Ground-state bootstrap of a tetrahedron of quartic oscillators

On the whole of ℝ⁴, with ħ = 1, H = ½(p_x² + p_y² + p_z² + p_w²) + V and
  V = (x² + y² + z² + w²) + 0.1(x⁴ + y⁴ + z⁴ + w⁴) + 3[(x² − w²)² + (x² − z²)² + (y² − z²)²] + 0.25[(x − y)² + (y − w)² + (z − w)²].
Bound the ground energy E₀ on both sides.

Bounds, including derived ones, are rounded outwards (lower ones down, upper ones up). Widths, growth factors and percentages come from the printed numbers, and keep two significant digits.

Expanded, V = 6.1x⁴ − 6x²z² − 6x²w² + 3.1y⁴ − 6y²z² + 6.1z⁴ + 3.1w⁴ + 1.25x² − 0.5xy + 1.5y² − 0.5yw + 1.25z² − 0.5zw + 1.5w². The ground state is invariant under (x, y, z, w) → (−x, −y, −z, −w) and (x, y, z, w) → (z, w, x, y). The partial derivatives of V are
  V_x = 24.4x³ − 12xz² − 12xw² + 2.5x − 0.5y
  V_y = 12.4y³ − 12yz² − 0.5x + 3y − 0.5w
  V_z = −12x²z − 12y²z + 24.4z³ + 2.5z − 0.5w
  V_w = −12x²w + 12.4w³ − 0.5y − 0.5z + 3w
Stationarity, ⟨[H, O]⟩ = 0, gives
  O = xp_x: ⟨p_x²⟩ = 24.4⟨x⁴⟩ − 12⟨x²z²⟩ − 12⟨x²w²⟩ + 2.5⟨x²⟩ − 0.5⟨xy⟩
  O = yp_y: ⟨p_y²⟩ = 12.4⟨y⁴⟩ − 12⟨y²z²⟩ − 0.5⟨xy⟩ + 3⟨y²⟩ − 0.5⟨yw⟩
  O = xp_y − yp_x: −24.4⟨x³y⟩ + 12.4⟨xy³⟩ + 12⟨xyw²⟩ − 0.5⟨x²⟩ + 0.5⟨xy⟩ − 0.5⟨xw⟩ + 0.5⟨y²⟩ = 0
  O = xp_w − wp_x: −36.4⟨x³w⟩ + 12⟨xz²w⟩ + 24.4⟨xw³⟩ − 0.5⟨xy⟩ − 0.5⟨xz⟩ + 0.5⟨xw⟩ + 0.5⟨yw⟩ = 0
  O = yp_z − zp_y: −12⟨x²yz⟩ − 24.4⟨y³z⟩ + 36.4⟨yz³⟩ + 0.5⟨xz⟩ − 0.5⟨yz⟩ − 0.5⟨yw⟩ + 0.5⟨zw⟩ = 0
  O = zp_w − wp_z: 12⟨y²zw⟩ − 24.4⟨z³w⟩ + 12.4⟨zw³⟩ − 0.5⟨yz⟩ − 0.5⟨z²⟩ + 0.5⟨zw⟩ + 0.5⟨w²⟩ = 0
So E₀ = ⟨ε⟩, with ε = 18.3x⁴ − 18x²z² − 18x²w² + 9.3y⁴ − 18y²z² + 18.3z⁴ + 9.3w⁴ + 2.5x² − xy + 3y² − yw + 2.5z² − zw + 3w².

Every state has ⟨O†O⟩ ≥ 0, and the ground state also has ⟨O†[H, O]⟩ ≥ 0, as O cannot lower its energy. For O = ∂_x + W, with a polynomial W, these are ⟨P⟩ ≥ 0 and ⟨N⟩ ≥ 0, where
  P = xV_x + W² − W_x, N = ½V_xx − 2WV_x + 0.5|∇W|², and likewise in the other variables.

From below:
  O = ∂_x + 1.7x − 0.1y: P₁ = 24.4x⁴ − 12x²z² − 12x²w² + 5.39x² − 0.84xy + 0.01y² − 1.7
  O = ∂_y − 0.1x + 1.7y − 0.1w: P₂ = 12.4y⁴ − 12y²z² + 0.01x² − 0.84xy + 0.02xw + 5.89y² − 0.84yw + 0.01w² − 1.7
  O = ∂_z + 1.7z − 0.1w: P₃ = −12x²z² − 12y²z² + 24.4z⁴ + 5.39z² − 0.84zw + 0.01w² − 1.7
  O = ∂_w − 0.1y − 0.1z + 1.7w: P₄ = −12x²w² + 12.4w⁴ + 0.01y² + 0.02yz − 0.84yw + 0.01z² − 0.84zw + 5.89w² − 1.7
  ε − 0.5P₁ − 0.5P₂ − 0.5P₃ − 0.5P₄ = 6.1x⁴ − 6x²z² − 6x²w² + 3.1y⁴ − 6y²z² + 6.1z⁴ + 3.1w⁴ − 0.2x² − 0.16xy − 0.01xw + 0.045y² − 0.01yz − 0.16yw − 0.2z² − 0.16zw + 0.045w² + 3.4
This equals 2.94 + Σ vᵀGv, where the positive pivots of G's Gaussian elimination show that it is a sum of squares:
  v = (w², z², y², x², 1), G = [3.1, 0, 0, −3, −0.0625; 0, 6.1, −3, −3, −0.143; 0, −3, 3.1, 0, −0.0625; −3, −3, 0, 6.1, −0.143; −0.0625, −0.143, −0.0625, −0.143, 0.46], pivots ≈ 3.1, 6.1, 1.6, 0.38, 0.037
  v = (w, z, y, x), G = [0.17, −0.08, −0.08, −0.005; −0.08, 0.086, −0.005, 0; −0.08, −0.005, 0.17, −0.08; −0.005, 0, −0.08, 0.086], pivots ≈ 0.17, 0.048, 0.095, 0.010
Hence E₀ ≥ 2.94.

From above:
  O = ∂_x + 7.7x + 0.3y + 0.1w: N₅ = −375.76x⁴ − 14.64x³y − 4.88x³w + 184.8x²z² + 184.8x²w² + 7.2xyz² + 7.2xyw² + 2.4xz²w + 2.4xw³ − 1.9x² + 6.2xy − 0.5xw + 0.3y² + 0.1yw − 6z² − 6w² + 30.945
  O = ∂_y + 0.3x + 5.5y + 0.1z + 0.3w: N₆ = −7.44xy³ + 7.2xyz² − 136.4y⁴ − 2.48y³z − 7.44y³w + 132y²z² + 2.4yz³ + 7.2yz²w + 0.3x² + 3.7xy + 0.1xz + 0.6xw − 14.4y² − 0.6yz + 3.7yw − 6z² + 0.1zw + 0.3w² + 16.72
  O = ∂_z + 0.1y + 7.7z + 0.3w: N₇ = 2.4x²yz + 184.8x²z² + 7.2x²zw + 2.4y³z + 184.8y²z² + 7.2y²zw − 4.88yz³ − 375.76z⁴ − 14.64z³w − 6x² − 6y² − 0.5yz + 0.1yw − 1.9z² + 6.2zw + 0.3w² + 30.945
  O = ∂_w + 0.1x + 0.3y + 0.3z + 5.5w: N₈ = 2.4x³w + 7.2x²yw + 7.2x²zw + 132x²w² − 2.48xw³ − 7.44yw³ − 7.44zw³ − 136.4w⁴ − 6x² + 0.1xy + 0.1xz − 0.6xw + 0.3y² + 0.6yz + 3.7yw + 0.3z² + 3.7zw − 14.4w² + 16.72
  −ε − 0.11N₅ − 0.15N₆ − 0.11N₇ − 0.15N₈ = 23.0336x⁴ + 1.6104x³y + 0.1768x³w − 0.264x²yz − 1.08x²yw − 22.656x²z² − 1.872x²zw − 22.128x²w² + 1.116xy³ − 1.872xyz² − 0.792xyw² − 0.264xz²w + 0.108xw³ + 11.16y⁴ + 0.108y³z + 1.116y³w − 22.128y²z² − 0.792y²zw + 0.1768yz³ − 1.08yz²w + 1.116yw³ + 23.0336z⁴ + 1.6104z³w + 1.116zw³ + 11.16w⁴ − 0.776x² − 0.252xy − 0.03xz + 0.055xw − 0.258y² + 0.055yz − 0.132yw − 0.776z² − 0.252zw − 0.258w² − 11.8239
This is −13.2 plus a sum of squares, whose exact Gram matrix has size 11.
Hence E₀ ≤ 13.2.

Give weight 1 to x, y, z and w and weight 2 to each momentum. Both conditions, for all O up to a total weight, and stationarity, for products of two such O, form a semidefinite program in the moments. Its least and greatest ⟨H⟩ bound E₀, and its duals are checked exactly. The width between the bounds is relative to the zero-point energy, E₀ − min V ≈ 4.81.

constraints | free moments | lower | upper | width | seconds
⟨V⟩ with position moments only | 25 | 0 | none | — | 0.03
weight 2, without ⟨O†[H, O]⟩ ≥ 0 | 23 | 3.33 | none | — | 0.04
weight 2 (19 operators) | 23 | 3.33 | 12.59 | 1.9 | 0.07
weight 3 (55 operators) | 79 | 4.785 | 5.07 | 0.059 | 0.6
weight 4 (140 operators) | 209 | 4.80845 | 4.8147 | 0.0013 | 19

Trial states give E₀ ≤ 4.839 (Hartree product) and E₀ ≤ 4.80895 (15 oscillator states a variable). The bootstrap's upper bound passes the first at weight 4.

With constraints left out at weight 3, each bound's distance from the opposite end of the best interval, [4.80845, 4.80895], grows by the factor in brackets:

restriction | lower | upper
momenta appear in no product | 4.766 (×1.8) | 12.04 (×28)
⟨O†O⟩ only without momenta | 1.88 (×120) | 8.84 (×15)
⟨O†[H, O]⟩ ≥ 0 only to weight 2, stationarity kept | 3.33 (×62) | 12.59 (×30)
⟨O†O⟩ only to weight 2 | 3.33 (×62) | 11.68 (×26)
no O of weight 3 acts on y or w | 4.08 (×30) | 6.31 (×5.7)

The same constraints bound other means. The further columns are uncertified.

mean of | certified at weight 3 | a loose optimum at weight 2, without ⟨O†[H, O]⟩ ≥ 0 | Hartree product state
x² | [0.159, 0.189] | 0.3055 | 0.17
y² | [0.181, 0.204] | 0.30 | 0.19
xy | [−0.006, 0.019] | 0.027 | 0 within 10⁻⁴
yw | [−0.007, 0.023] | 0.026 | 0 within 10⁻⁴
x⁴ | [0.077, 0.116] | 0.09335 | 0.075
p_x² | [1.50, 1.66] | 0.82 | 1.54

The loose optimum has ⟨x⁴⟩/⟨x²⟩² = 1.00, as if |x| took a single value, while the true ratio is in [2.1, 4.6]. A Gaussian with variances 0.16, 0.18, 0.16 and 0.18 gives E₀ ≤ 4.932, above the best upper bound by 2.6% of the zero-point energy. The harmonic approximation min V + ½Σω, with min V ≈ 0 and ω ≈ 1.41, 1.51, 1.73, 1.93, gives 3.29, which is provably too low.